Ground-space overlaps and the gap of a spin-2 chain with a deformed double valence bond

On an infinite chain with the spin-2 states |2⟩, |1⟩, |0⟩, |−1⟩, |−2⟩, Ω has amplitudes ⋯A(s₁)A(s₂)⋯, where
A(2) = [[0,0,2], [0,0,0], [0,0,0]]
A(1) = [[0,1,0], [0,0,−1], [0,0,0]]
A(0) = [[1,0,0], [0,−3,0], [0,0,1]]
A(−1) = [[0,0,0], [−1,0,0], [0,1,0]]
A(−2) = [[0,0,0], [0,0,0], [1,0,0]]
In H = Σhᵢ, each h projects 2 adjacent sites on the kernel of their density matrix in Ω. Bound the bulk gap Δ.

All bounds are rounded outwards (lower ones down, upper ones up). Percentages come from the printed bounds.

The entries of A(s₁)A(s₂) give the 2-site states that occur in Ω:
(1,1): 2|2,−2⟩ − |1,−1⟩ + |0,0⟩
(1,2): 2|2,−1⟩ − 3|1,0⟩ + |0,1⟩
(1,3): 2|2,0⟩ − |1,1⟩ + 2|0,2⟩
(2,1): −|1,−2⟩ + 3|0,−1⟩ − |−1,0⟩
(2,2): −|1,−1⟩ + 9|0,0⟩ − |−1,1⟩
(2,3): −|1,0⟩ + 3|0,1⟩ − 2|−1,2⟩
(3,1): |0,−2⟩ − |−1,−1⟩ + |−2,0⟩
(3,2): |0,−1⟩ − 3|−1,0⟩ + |−2,1⟩
(3,3): |0,0⟩ − |−1,1⟩ + 2|−2,2⟩
They span 9 of 25 dimensions. Products of length 2 span all 3×3 matrices and 3 sites have exactly 9 zero-energy states. So on any longer stretch those differ only by their end indices, and Ω is the infinite chain's only one.

Lower bounds. Let εₘ be the least nonzero level of m consecutive terms with open ends. Terms more than 1 apart commute, so their products are ≥ 0, and ‖h‖ ≤ 1. Squaring the block and adding its translates, as Knabe did, then gives Δ ≥ (mεₘ − 1)/(m − 1), which no length below makes positive. A semidefinite program also looks for a γ for which H² − γH splits into positive m-term pieces and positive distant products, so Δ ≥ γ.
m | largest matrix | εₘ ≥ | unknowns in the program | γ | seconds
2 | 19 | 0.0299 | 21 | fails (≈ −0.79) | 0.05
3 | 85 | 0.0301 | 768 | fails (≈ −0.063) | 0.8
4 | 381 | 0.0299 | – | not run | 0.5

The transfer map E(X) = ΣA(s)XA(s)ᵀ is [[1,1,4], [1,9,1], [1,1,1]] on X₁₁,X₂₂,X₃₃, [[−3,−1], [−1,−3]] on X₁₂,X₂₃ (likewise transposed) and 1 on X₁₃ (likewise transposed). From (x + 4)²(x + 2)²(x − 1)²(x³ − 11x² + 13x + 24) = 0 its top eigenvalue is λ = 9.331, with left eigenvector L = diag(1, 7.010, 1.322) and right R = diag(1, 5.304, 0.7567). The next in modulus is −4, so the correlation length is 1.18.

Inner products of n-site ground states are entries of Eⁿ, here block by block:
E²: [[6,14,9], [11,83,14], [3,11,6]]; [[10,6], [6,10]]; 1
E³: [[29,141,47], [108,772,141], [20,108,29]]; [[−36,−28], [−28,−36]]; 1
They fix δ = ‖G_XY G_YZ − G_XYZ‖, where G projects on the zero-energy states of adjacent stretches X, Y, Z. Following Fannes, Nachtergaele and Werner, cover the chain by blocks XY of m terms, s = |X| = |Z| sites apart. Each is at least εₘ(1 − G), and those projectors add up to an operator with gap at least 1 − 2δ. Averaging over the s placements gives Δ ≥ (s/m)εₘ(1 − 2δ):
2+1+2 sites: δ ≤ 0.879, no bound
2+2+2 sites: δ ≤ 0.496, Δ ≥ (2/3)·0.0301·0.008 ≥ 0.000160
3+2+3 sites: δ ≤ 0.507, no bound
Nachtergaele's martingale method instead sorts an excitation by the leftmost site Z at which it leaves the ground space. If YZ has n sites and m terms, X is infinite and δ√n < 1, then Δ ≥ εₘ(1 − δ√n)²/m:
∞+2+1 sites: δ ≤ 0.469, δ√3 ≤ 0.813, Δ ≥ 0.0299·0.187²/2 ≥ 0.000522
∞+3+1 sites: δ ≤ 0.235, δ√4 ≤ 0.47, Δ ≥ 0.0301·0.53²/3 ≥ 0.00281
∞+4+1 sites: δ ≤ 0.108, δ√5 ≤ 0.242, Δ ≥ 0.0299·0.758²/4 ≥ 0.00429

One site has density matrix [[0.008279,0,0,0,0], [0,0.029016,0,0,0], [0,0,0.920745,0,0], [0,0,0,0.038345,0], [0,0,0,0,0.003615]]. A single mode Σₓe^(ikx)(Oₓ − ⟨O⟩)Ω is orthogonal to Ω, so Δ is at most its energy f/S, where f and S are the Fourier sums over all x of ⟨O₀†HOₓ⟩ and of the connected Cₓ = ⟨O₀†Oₓ⟩. Cₓ and S come from unrounded values. The 9 best distinct bounds from Sᶻ and the |s⟩⟨t|, with k the best multiple of π/2 or π/3 for each O:
O | ⟨O⟩ | C₀, C₁, C₂ | f | k | S | Δ ≤
Sᶻ | 0 | 0.115, −0.0642, 0.00727 | 0.06456 − 0.06456 cos k | π | 0.2594 | 0.498
|2⟩⟨0| | 0 | 0.921, 0.000887, 0.0000951 | 1.041 − 0.7798 cos k | 0 | 0.9227 | 0.284
|1⟩⟨0| | 0 | 0.921, −0.00933, 0.0135 | 0.6824 + 0.2478 cos k | π | 0.9959 | 0.437
|0⟩⟨2| | 0 | 0.00828, 0.000887, 0.0000951 | 0.003210 + 0.00003726 cos k | 0 | 0.01027 | 0.317
|0⟩⟨1| | 0 | 0.0290, −0.00933, 0.0135 | 0.00644 + 0.00121 cos k | π | 0.104 | 0.0503
|0⟩⟨0| | 0.921 | 0.0730, 0.0356, 0.0108 | 0.0548 + 0.0315 cos k | 0 | 0.174 | 0.496
|0⟩⟨−1| | 0 | 0.0383, −0.0123, 0.0145 | 0.01571 + 0.002807 cos k | π | 0.1226 | 0.106
|0⟩⟨−2| | 0 | 0.00361, 0.000387, 0.0000415 | 0.002757 + 0.00001627 cos k | 0 | 0.004482 | 0.619
|−1⟩⟨0| | 0 | 0.921, −0.0123, 0.0145 | 0.2836 + 0.1075 cos k | π | 1.005 | 0.176
Optimizing a plane wave of one tensor that replaces the A's on 1, 2, 3 sites (36, 180, 900 parameters, 6 s) gives Δ ≤ 0.0311, 0.0256, 0.0241 at k = π.

So 0.00429 ≤ Δ ≤ 0.0241, a width of 82% of the upper bound. Overlapping blocks reach 0.66% of the upper bound, and the martingale method 18%.